Hydrogen in a spherical cavity: hypervirial bounds

In atomic units, H = −½∇² − 1/r acts in the 3D continuum region r < 6, with ψ = 0 at r = 6. Use moments of the density to locate E, the lowest level with ℓ = 2, and its force on the wall at r = R = 6, meaning −∂E/∂R at fixed potential. Levels are counted within that sector.

Bounds, including intermediate ones, are rounded outwards (lower ones down, upper ones up), and the e at which the search starts is rounded down. Gaps come from the printed numbers.

With r = 6x and e = 72E, u = r × (radial function) obeys −u″ + Qu = eu, where Q = 6/x² − 12/x. Let ∫u² dx = 1 and w = u′(1)². For g(0) = 0, the commutator with g∂ + ∂g gives ⟨Dg⟩ = g(1)w, where Dg = ½g‴ + 2(e − Q)g′ − Q′g. So
  g = x: w = 2e + 12⟨1/x⟩
  g = x²: w = 4e⟨x⟩ − 12⟨1/x⟩ + 36
  g = x³: w = 6e⟨x²⟩ − 21 + 60⟨x⟩
  g = x⁴: w = 8e⟨x³⟩ − 24⟨x⟩ + 84⟨x²⟩
  g = x⁵: w = 10e⟨x⁴⟩ − 18⟨x²⟩ + 108⟨x³⟩
  g = x⁶: w = 12e⟨x⁵⟩ + 132⟨x⁴⟩
  g = x⁷: w = 14e⟨x⁶⟩ + 33⟨x⁴⟩ + 156⟨x⁵⟩
  g = x⁸: w = 16e⟨x⁷⟩ + 84⟨x⁵⟩ + 180⟨x⁶⟩
If Dg > 0 inside and g(1) ≤ 0, the two sides have opposite signs, so no level has that e. Dg is linear in e, so checking two energies excludes all between. The windows below are placed knowing the levels, from local-energy bounds.

Removing the wall at r = 6 lowers every level, to the Coulomb level n = 2 + 1 = 3, so E ≥ −1²/(2·3²) ≥ −0.05556. The search therefore starts at e = −5.

g = x − 3x² + 2x³ has g(1) = 0 and
  x·Dg = e(2x − 12x² + 12x³) + 48 − 150x + 120x².
At e = −5 that is 48 − 160x + 180x² − 60x³, which stays above 3.5 on 0 < x < 1, coming closest near x = 0.67.
At e = 0 that is 48 − 150x + 120x², which stays above 1.1 on 0 < x < 1, coming closest near x = 0.62.
This excludes −5 ≤ e ≤ 0.

g = x − 4x³ + 3x⁴ has g(1) = 0 and
  x·Dg = e(2x − 24x³ + 24x⁴) + 12 + 84x − 312x² + 252x³.
At e = 0 that is 12 + 84x − 312x² + 252x³, which stays above 3.9 on 0 < x < 1, coming closest near x = 0.66.
At e = 3 that is 12 + 90x − 312x² + 180x³ + 72x⁴, which stays above 0.88 on 0 < x < 1, coming closest near x = 0.67.
This excludes 0 ≤ e ≤ 3.

g = x − 4x² + 24x³ − 60x⁴ + 57x⁵ − 18x⁶ has g(1) = 0 and
  x·Dg = e(2x − 16x² + 144x³ − 480x⁴ + 570x⁵ − 216x⁶) + 60 − 648x + 2880x² − 6066x³ + 6156x⁴ − 2376x⁵.
At e = 3 that is 60 − 642x + 2832x² − 5634x³ + 4716x⁴ − 666x⁵ − 648x⁶, which stays above 6 on 0 < x < 1, coming closest near x = 0.26.
At e = 7 that is 60 − 634x + 2768x² − 5058x³ + 2796x⁴ + 1614x⁵ − 1512x⁶, which stays above 0.55 on 0 < x < 1, coming closest near x = 0.63.
This excludes 3 ≤ e ≤ 7.

g = x − 18x² + 174x³ − 873x⁴ + 2170x⁵ − 2747x⁶ + 1707x⁷ − 414x⁸ has g(1) = 0 and
  x·Dg = e(2x − 72x² + 1044x³ − 6984x⁴ + 21700x⁵ − 32964x⁶ + 23898x⁷ − 6624x⁸) + 228 − 4302x + 31392x² − 112392x³ + 234360x⁴ − 306273x⁵ + 231516x⁶ − 74520x⁷.
At e = 24 that is 228 − 4254x + 29664x² − 87336x³ + 66744x⁴ + 214527x⁵ − 559620x⁶ + 499032x⁷ − 158976x⁸, which stays above 1.8 on 0 < x < 1, coming closest near x = 0.74.
At e = 33 that is 228 − 4236x + 29016x² − 77940x³ + 3888x⁴ + 409827x⁵ − 856296x⁶ + 714114x⁷ − 218592x⁸, which stays above 2.7 on 0 < x < 1, coming closest near x = 0.81.
This excludes 24 ≤ e ≤ 33.

Local-energy bounds show that the lowest level is the only one between e = 7 and 24, with the next Δ ≈ 44.8 higher. For each degree of g, linear programs extend chains of excluded windows inwards from those two values until the steps become small, each aimed part of the way to the known level and checked exactly. On what is left, any g with g(1) = 1 puts w between the extremes of Dg.
degree | new windows | e ≥ | e ≤ | gap/Δ | w ≥ | w ≤ | seconds
4 | 0 | 7 | 24 | 0.38 | 33 | 71 | 0.07
6 | 3 | 9 | 24 | 0.33 | 38 | 71 | 0.1
8 | 14 | 12.3 | 13.9 | 0.036 | 45.6 | 48.9 | 0.4
10 | 12 | 12.91 | 13.04 | 0.0029 | 46.79 | 47.05 | 0.4
12 | 18 | 12.981 | 12.992 | 2.5e-4 | 46.927 | 46.950 | 0.7
14 | 22 | 12.98443 | 12.98462 | 4.2e-6 | 46.93517 | 46.93558 | 1
The best of these give 0.1803393 ≤ E ≤ 0.1803420, and the force w/(2R³) = w/432 lies between 0.10864622 and 0.10864718.

The eigenfunction has e ≈ 12.98, ⟨1/x⟩ ≈ 1.747, ⟨x⟩ ≈ 0.6142 and ⟨x²⟩ ≈ 0.3990 (uncertified), so the first relation reads w ≈ 25.96 + 20.96 ≈ 46.9.